Conserved strings in an Ising model with transverse fields on some sites on a graph of six sites and eight bonds

Each site has a spin ½ with Pauli matrices X, Y, Z, and a string is a product of these. Find the lowest eigenvalue E₀, and the next, of
  (a) H = 2Z₁Z₂ + 2Z₁Z₃ + 2Z₁Z₄ + 2Z₂Z₃ + 2Z₂Z₄ + 2Z₃Z₄ + 2Z₄Z₅ + 2Z₅Z₆ − X₁
  (b) H = −2Z₁Z₂ − 2Z₁Z₃ − 2Z₁Z₄ − 2Z₂Z₃ − 2Z₂Z₄ − 2Z₃Z₄ − 2Z₄Z₅ − 2Z₅Z₆ − 3X₃ − X₅
  (c) H = −3Z₁Z₂ − 3Z₁Z₃ − 3Z₁Z₄ − 3Z₂Z₃ − 3Z₂Z₄ − 3Z₃Z₄ − 3Z₄Z₅ − 3Z₅Z₆ − 2X₁ − 4X₆

Lower bounds are rounded down. Percentages come from the rounded numbers as printed.

(a) A sum Σ aP of mutually anticommuting strings squares to Σ a², so it is at least −√(Σ a²). Splitting the terms into such groups,
  −X₁ + 2Z₁Z₂ ≥ −√(1 + 4) = −√5
  2Z₁Z₃ + 2Z₂Z₃ + 2Z₁Z₄ + 2Z₂Z₄ + 2Z₃Z₄ + 2Z₄Z₅ + 2Z₅Z₆ ≥ −14 (term by term)
and E₀ ≥ −14 − √5 ≥ −16.2361.

The independent strings q₁ = Z₂Z₃, q₂ = Z₂Z₄, q₃ = Z₄Z₅ and q₄ = Z₅Z₆ commute with each other and with every term, so each can be set to ±1. Since Z₁Z₃ = q₁·Z₁Z₂, Z₁Z₄ = q₂·Z₁Z₂, Z₂Z₃ = q₁, Z₂Z₄ = q₂, Z₃Z₄ = q₁q₂, Z₄Z₅ = q₃, Z₅Z₆ = q₄,
  H = 2q₁ + 2q₂ + 2q₁q₂ + 2q₃ + 2q₄ + (2 + 2q₁ + 2q₂)Z₁Z₂ − X₁.
Here Z₁Z₂ and X₁ anticommute. In a sector their sum is traceless, and gives a square root with either sign.

Each row is a sector. Its lowest level is the constant, if any, minus the length of each vector of coefficients.
q₁ q₂ q₃ q₄ | constant | coefficients of Z₁Z₂, X₁ | lowest level
+ + + + | 10 | (6, −1) | 10 − √37 ≈ 3.917
+ + + − | 6 | (6, −1) | 6 − √37 ≈ −0.083
+ + − + | 6 | (6, −1) | 6 − √37 ≈ −0.083
+ + − − | 2 | (6, −1) | 2 − √37 ≈ −4.083
+ − + + | 2 | (2, −1) | 2 − √5 ≈ −0.236
+ − + − | −2 | (2, −1) | −2 − √5 ≈ −4.236
+ − − + | −2 | (2, −1) | −2 − √5 ≈ −4.236
+ − − − | −6 | (2, −1) | −6 − √5 ≈ −8.236
− + + + | 2 | (2, −1) | 2 − √5 ≈ −0.236
− + + − | −2 | (2, −1) | −2 − √5 ≈ −4.236
− + − + | −2 | (2, −1) | −2 − √5 ≈ −4.236
− + − − | −6 | (2, −1) | −6 − √5 ≈ −8.236
− − + + | 2 | (−2, −1) | 2 − √5 ≈ −0.236
− − + − | −2 | (−2, −1) | −2 − √5 ≈ −4.236
− − − + | −2 | (−2, −1) | −2 − √5 ≈ −4.236
− − − − | −6 | (−2, −1) | −6 − √5 ≈ −8.236

Each choice of the q's and of the roots' signs holds two states. So E₀ = −6 − √5 ≈ −8.2361, with six states. The next level is −2 − √5, and the gap is 4. The first bound was 97% too low.

(b) Grouping the terms,
  −3X₃ − 2Z₁Z₃ ≥ −√(9 + 4) = −√13
  −X₅ − 2Z₄Z₅ ≥ −√(1 + 4) = −√5
  −2Z₁Z₂ − 2Z₂Z₃ − 2Z₁Z₄ − 2Z₂Z₄ − 2Z₃Z₄ − 2Z₅Z₆ ≥ −12 (term by term)
and E₀ ≥ −12 − √5 − √13 ≥ −17.8417.

The independent strings q₁ = Z₁Z₂, q₂ = Z₁Z₄ and q₃ = Z₄Z₆ commute with each other and with every term, so each can be set to ±1. Since Z₂Z₃ = q₁·Z₁Z₃, Z₃Z₄ = q₂·Z₁Z₃, Z₅Z₆ = q₃·Z₄Z₅, Z₁Z₂ = q₁, Z₁Z₄ = q₂, Z₂Z₄ = q₁q₂,
  H = −2q₁ − 2q₂ − 2q₁q₂ + (−2 − 2q₁ − 2q₂)Z₁Z₃ − 3X₃ + (−2 − 2q₃)Z₄Z₅ − X₅.
Here Z₁Z₃ and X₃ anticommute, and Z₄Z₅ and X₅ anticommute, while the two groups commute. In a sector both groups and their product are traceless, so each gives a square root with either sign.

q₁ q₂ q₃ | constant | coefficients of Z₁Z₃, X₃ | coefficients of Z₄Z₅, X₅ | lowest level
+ + + | −6 | (−6, −3) | (−4, −1) | −6 − 3√5 − √17 ≈ −16.831
+ + − | −6 | (−6, −3) | (0, −1) | −7 − 3√5 ≈ −13.708
+ − + | 2 | (−2, −3) | (−4, −1) | 2 − √13 − √17 ≈ −5.729
+ − − | 2 | (−2, −3) | (0, −1) | 1 − √13 ≈ −2.606
− + + | 2 | (−2, −3) | (−4, −1) | 2 − √13 − √17 ≈ −5.729
− + − | 2 | (−2, −3) | (0, −1) | 1 − √13 ≈ −2.606
− − + | 2 | (2, −3) | (−4, −1) | 2 − √13 − √17 ≈ −5.729
− − − | 2 | (2, −3) | (0, −1) | 1 − √13 ≈ −2.606

Each choice of the q's and of the roots' signs holds two states. So E₀ = −6 − 3√5 − √17 ≈ −16.8313, with two states. The next level is −7 − 3√5, and the gap is −1 + √17 ≈ 3.1231. The first bound was 6.0% too low.

(c) Grouping the terms,
  −2X₁ − 3Z₁Z₂ ≥ −√(4 + 9) = −√13
  −4X₆ − 3Z₅Z₆ ≥ −√(16 + 9) = −5
  −3Z₁Z₃ − 3Z₂Z₃ − 3Z₁Z₄ − 3Z₂Z₄ − 3Z₃Z₄ − 3Z₄Z₅ ≥ −18 (term by term)
and E₀ ≥ −23 − √13 ≥ −26.6056.

The independent strings q₁ = Z₂Z₃, q₂ = Z₂Z₄ and q₃ = Z₄Z₅ commute with each other and with every term, so each can be set to ±1. Since Z₁Z₃ = q₁·Z₁Z₂, Z₁Z₄ = q₂·Z₁Z₂, Z₂Z₃ = q₁, Z₂Z₄ = q₂, Z₃Z₄ = q₁q₂, Z₄Z₅ = q₃,
  H = −3q₁ − 3q₂ − 3q₁q₂ − 3q₃ + (−3 − 3q₁ − 3q₂)Z₁Z₂ − 2X₁ − 3Z₅Z₆ − 4X₆.
Here Z₁Z₂ and X₁ anticommute, and Z₅Z₆ and X₆ anticommute, while the two groups commute. In a sector both groups and their product are traceless, so each gives a square root with either sign.

q₁ q₂ q₃ | constant | coefficients of Z₁Z₂, X₁ | coefficients of Z₅Z₆, X₆ | lowest level
+ + + | −12 | (−9, −2) | (−3, −4) | −17 − √85 ≈ −26.220
+ + − | −6 | (−9, −2) | (−3, −4) | −11 − √85 ≈ −20.220
+ − + | 0 | (−3, −2) | (−3, −4) | −5 − √13 ≈ −8.606
+ − − | 6 | (−3, −2) | (−3, −4) | 1 − √13 ≈ −2.606
− + + | 0 | (−3, −2) | (−3, −4) | −5 − √13 ≈ −8.606
− + − | 6 | (−3, −2) | (−3, −4) | 1 − √13 ≈ −2.606
− − + | 0 | (3, −2) | (−3, −4) | −5 − √13 ≈ −8.606
− − − | 6 | (3, −2) | (−3, −4) | 1 − √13 ≈ −2.606

Each choice of the q's and of the roots' signs holds two states. So E₀ = −17 − √85 ≈ −26.2195, with two states. The next level is −11 − √85, and the gap is 6. The first bound was 1.5% too low.